A one-dimensional mixture of three Bose gases and two Fermi gases with contact repulsion

Spinless particles fill an infinite line, with ħ = 1, total density 1 and pair potentials λc δ(x − x′). We bound the ground-state energy per particle, E, at λ = 0.02, 0.2, 0.5 and 5.

Species | Density | Mass | c with A | c with B | c with C | c with D | c with E
A (boson) | 0.2 | 1 | 8 | 1 | 2 | 4 | 1
B (boson) | 0.2 | 1 | 1 | 2 | 2 | 1 | 4
C (boson) | 0.3 | 1 | 2 | 2 | 2 | 3 | 1
D (fermion) | 0.2 | 1 | 4 | 1 | 3 | – | 2
E (fermion) | 0.1 | 1 | 1 | 4 | 1 | 2 | –

Bounds on E and e(γ) are rounded outwards (lower ones down, upper ones up). Gaps come from the printed numbers.

A Lieb–Liniger gas of density n, inverse mass μ and coupling g has the energy density μn³e(γ)/2, with γ = g/(μn). Here e rises from γ at weak coupling to π²/3, and is enclosed from its integral equation, at the unrounded γ. The lowest state of any symmetry is bosonic, so this is a lower bound for any set of species that share μ and g. Split H into such pieces, where the μ's of those that hold a species add to at most its 1/mass, and the g's of those that hold a pair to at most its λc. The pieces' energies add to a lower bound. Like fermions never meet, so their coupling counts as ∞.

λ | Piece | n | μ | g | γ | e(γ) ≥ | Energy
0.02 | ABCDE | 1 | 0.067 | 0.02 | 0.299 | 0.2350 | 0.00787
0.02 | ACD | 0.7 | 0.045 | 0.02 | 0.635 | 0.4459 | 0.00344
0.02 | AD | 0.4 | 0.043 | 0.04 | 2.33 | 1.158 | 0.00159
0.02 | BE | 0.3 | 0.08 | 0.02 | 0.833 | 0.5547 | 0.00060
0.02 | DE | 0.3 | 0.011 | 0.02 | 6.06 | 1.926 | 0.00029
0.02 | A | 0.2 | 0.845 | 0.08 | 0.473 | 0.3495 | 0.00118
0.02 | D | 0.2 | 0.834 | ∞ | ∞ | 3.289 | 0.01097
0.02 | E | 0.1 | 0.842 | ∞ | ∞ | 3.289 | 0.00138
So E ≥ 0.0273. Unused coupling: BC 0.02, BE 0.04, CD 0.02.
0.2 | ABCDE | 1 | 0.4 | 0.2 | 0.500 | 0.3659 | 0.0732
0.2 | ACD | 0.7 | 0.28 | 0.2 | 1.02 | 0.6490 | 0.0312
0.2 | AD | 0.4 | 0.23 | 0.4 | 4.35 | 1.653 | 0.0122
0.2 | BE | 0.3 | 0.51 | 0.2 | 1.31 | 0.7809 | 0.0054
0.2 | DE | 0.3 | 0.084 | 0.2 | 7.94 | 2.140 | 0.0024
0.2 | A | 0.2 | 0.09 | 0.8 | 44.4 | 3.013 | 0.0011
0.2 | D | 0.2 | 0.006 | ∞ | ∞ | 3.289 | 0.0001
0.2 | E | 0.1 | 0.006 | ∞ | ∞ | 3.289 | 0.00001
So E ≥ 0.125. Unused coupling: BC 0.2, BE 0.4, CD 0.2.
0.5 | ABCDE | 1 | 0.51 | 0.5 | 0.980 | 0.6295 | 0.1605
0.5 | ACD | 0.7 | 0.33 | 0.5 | 2.16 | 1.106 | 0.0626
0.5 | AD | 0.4 | 0.158 | 1 | 15.8 | 2.602 | 0.0132
0.5 | BE | 0.3 | 0.487 | 0.5 | 3.42 | 1.457 | 0.0096
0.5 | A | 0.2 | 0.002 | 2 | 5000 | 3.287 | 0.00003
0.5 | D | 0.2 | 0.002 | ∞ | ∞ | 3.289 | 0.00003
0.5 | E | 0.1 | 0.003 | ∞ | ∞ | 3.289 | 5×10⁻⁶
So E ≥ 0.245. Unused coupling: BC 0.5, BE 1, CD 0.5, DE 0.5.
5 | ABCDE | 1 | 0.88 | 5 | 5.68 | 1.874 | 0.825
5 | ACD | 0.7 | 0.118 | 5 | 60.5 | 3.083 | 0.062
5 | BE | 0.3 | 0.118 | 5 | 141 | 3.198 | 0.005
5 | A | 0.2 | 0.002 | 30 | 75000 | 3.288 | 0.00003
5 | D | 0.2 | 0.002 | ∞ | ∞ | 3.289 | 0.00003
5 | E | 0.1 | 0.002 | ∞ | ∞ | 3.289 | 3×10⁻⁶
So E ≥ 0.89. Unused coupling: AD 10, BC 5, BE 10, CD 5, DE 5.

From above, a group of species shares one Lieb–Liniger wavefunction, with μ averaged over its particles and g over its pairs. Groups that overlap are independent, and add the mean field λc n n′ for each two of their species. Separate domains divide the line; n is then the density inside one, and its energy is weighted by its share.

λ | Group | Domain (share) | n | μ | g | γ | e(γ) ≤ | Energy
0.02 | A | 1 (1) | 0.2 | 1 | 0.16 | 0.800 | 0.5372 | 0.00215
0.02 | BC | 1 (1) | 0.5 | 1 | 0.04 | 0.0800 | 0.07082 | 0.00443
0.02 | D | 1 (1) | 0.2 | 1 | ∞ | ∞ | 3.290 | 0.01316
0.02 | E | 1 (1) | 0.1 | 1 | ∞ | ∞ | 3.290 | 0.00165
Mean field adds 0.01420, so E ≤ 0.0356.
0.2 | A | 1 (0.65) | 4/13 | 1 | 1.6 | 5.20 | 1.802 | 0.0171
0.2 | B | 1 (0.65) | 4/13 | 1 | 0.4 | 1.30 | 0.7779 | 0.0074
0.2 | D | 1 (0.65) | 4/13 | 1 | ∞ | ∞ | 3.290 | 0.0311
0.2 | C | 2 (0.35) | 6/7 | 1 | 0.4 | 0.467 | 0.3454 | 0.0381
0.2 | E | 2 (0.35) | 2/7 | 1 | ∞ | ∞ | 3.290 | 0.0134
Mean field adds 0.0910, so E ≤ 0.199.
0.5 | A | 1 (0.56) | 5/14 | 1 | 4 | 11.2 | 2.390 | 0.0305
0.5 | C | 1 (0.56) | 15/28 | 1 | 1 | 1.87 | 1.004 | 0.0432
0.5 | E | 1 (0.56) | 5/28 | 1 | ∞ | ∞ | 3.290 | 0.0052
0.5 | B | 2 (0.44) | 5/11 | 1 | 1 | 2.20 | 1.118 | 0.0231
0.5 | D | 2 (0.44) | 5/11 | 1 | ∞ | ∞ | 3.290 | 0.0680
Mean field adds 0.1972, so E ≤ 0.368.
5 | ABC | 1 (0.67) | 70/67 | 1 | 570/49 | 11.1 | 2.386 | 0.912
5 | D | 2 (0.22) | 10/11 | 1 | ∞ | ∞ | 3.290 | 0.272
5 | E | 3 (0.11) | 10/11 | 1 | ∞ | ∞ | 3.290 | 0.136
So E ≤ 1.32.

Method | λ = 0.02 | λ = 0.2 | λ = 0.5 | λ = 5
E ≥, pieces of one species (0.04 s per λ) | 0.0191 | 0.038 | 0.052 | 0.07
E ≥, pieces of up to two species (0.2 s) | 0.0236 | 0.077 | 0.130 | 0.26
E ≥, pieces of up to three species (0.3 s) | 0.0259 | 0.104 | 0.194 | 0.52
E ≥, pieces of up to four species (0.4 s) | 0.0269 | 0.121 | 0.236 | 0.77
E ≥, pieces of up to five species (0.5 s) | 0.0273 | 0.125 | 0.245 | 0.89
E ≤, all independent | 0.0358 | 0.205 | 0.468 | 4.23
E ≤, one group | 1.6450 | 1.645 | 1.645 | 1.65
E ≤, all apart | 0.1386 | 0.400 | 0.622 | 1.35
E ≤, best grouping | 0.0356 | 0.199 | 0.368 | 1.32
best gap/upper bound | 23% | 37% | 33% | 33%